A ±J spin glass on the NbO net, repeating every 24 sites

The infinite NbO net consists of the integer points (x, y, z) with one or two odd coordinates, with metric R² = x² + y² + z². Spins σ = ±1 have H = −Σ J σσ′, with bonds on the pairs at R² = 1. The couplings have periods (2,2,2), (2,−2,2) and (−2,2,2). A cell's sites are a (1,0,0), b (0,1,0), c (2,−1,1), d (0,0,1), e (1,0,1), f (0,1,1), g (2,1,1), h (−1,2,1), i (1,2,1), j (1,−1,2), k (1,0,2), l (3,0,2), m (−1,1,2), n (0,1,2), o (1,1,2), p (2,1,2), q (1,2,2), r (0,3,2), s (0,0,3), t (2,0,3), u (2,1,3), v (0,2,3), w (1,2,3), x (1,1,4). Two letters name a bond, which may cross into the next cell. Unless listed, J = 1.

Sample 1: J = −1 on ae, cn, de, ek, ev, jr, lw, no, op, oq.
Sample 2: J = −1 on ah, bc, bx, gs, oq, vw.
Sample 3: J = −1 on am, bc, bf, cs, du, fn, gp, hs, ht, is, it, jq, mn, no, pu, qw, ru.
Sample 4: J = −1 on ah, am, ax, bc, bj, bx, cs, cv, de, dw, ev, fn, gp, gr, hs, it, jr, lm, mn, mp, no, tu.

Bound each sample's ground-state energy per cell, E₀, over all configurations of the infinite lattice.

Per cell, E = −S + 2W, where S is the sum of the strengths |J|, and W is that sum over the broken (positive) terms. A loop with a negative product of J is frustrated: it must break a bond. If such loops are weighted so that those through each term add to at most its strength, their total weight is at most W. Those tried here repeat no letter, and loops must close in the infinite lattice.

Sample 1 has S = 48. Its shortest candidates have 6 terms (aevcnm, bcvwlx, cnmlis, cnoqwv, dekjru, dekonf, dfnmlw, durxlw, ekopgv, gpmlwv, grjkhs, grjqwv, hkoput, iqjrut), and the best weights give W ≥ 4.
The certificate puts weight 1 on cnmlis, dekonf, durxlw, grjkhs. So E₀ ≥ −48 + 2·4 = −40.
Setting σ = +1 only on e, o breaks cn, jr, ko, lw, so W = 4 and E₀ = −40. A ground state can break terms with spare strength only at zero density, and here these are ae, ah, am, ax, bc, bf, bj, bx, cv, ev, ft, gp, gv, ht, iq, it, jq, mp, op, oq, pu, qw, tu, vw.

Sample 2 has S = 48. Its shortest candidates have 6 terms (aedfbx, ahscbx, ahtfnm, ahturx, bcsiqj, bcvekj, bcvwlx, bftilx, dupoqw, fnoqit, gpmlwv, grjkhs, grjqwv, grxlis), and the best weights give W ≥ 6.
The certificate puts weight 1 on ahtfnm, aedfbx, bcsiqj, dupoqw, grjkhs, gpmlwv. So E₀ ≥ −48 + 2·6 = −36.
Setting σ = +1 on the whole cell breaks ah, bc, bx, gs, oq, vw, so W = 6 and E₀ = −36. Strength is spare on cn, cv, ek, ev, il, it, ko, lx, no, ru, rx, tu.

Sample 3 has S = 48. Its shortest candidates have 6 terms (aedfbx, aedupm, ahscbx, ahsgpm, bcvekj, bcvwlx, bfdwqj, cnmlis, cnokhs, dupoqw, ekopgv, fnoqit, gpmlwv, grjkhs, grxlis, iqjrut), and the best weights give W ≥ 7.
The certificate puts weight 1 on aedfbx, bcvekj, cnokhs, dupoqw, grxlis, gpmlwv, iqjrut. So E₀ ≥ −48 + 2·7 = −34.
Setting σ = −1 only on f, m, o, p, q, s, t, u breaks bc, df, gs, iq, ko, lm, pu, so W = 7 and E₀ = −34. Strength is spare on ah, am, fn, ft, ht, mn.

Sample 4 has S = 48. Its shortest candidates have 6 terms (aedfbx, aedupm, aevgrx, ahsgpm, ahturx, bcsiqj, bcvwlx, bfthkj, cnmlis, cnokhs, dekonf, dupoqw, durxlw, fnoqit, gpmlwv, gpoqis, grjkhs, grxlis, hkoput, iqjrut), and the best weights give W ≥ 8.
The certificate puts weight 1 on ahsgpm, aevgrx, bfthkj, bcvwlx, cnmlis, dekonf, dupoqw, iqjrut. So E₀ ≥ −48 + 2·8 = −32.
Setting σ = +1 only on a, b, d, f, g, m, s, t, v breaks ae, am, du, ht, is, jr, no, vw, so W = 8 and E₀ = −32.

All this took 0.5 s, with the cell's loops already listed.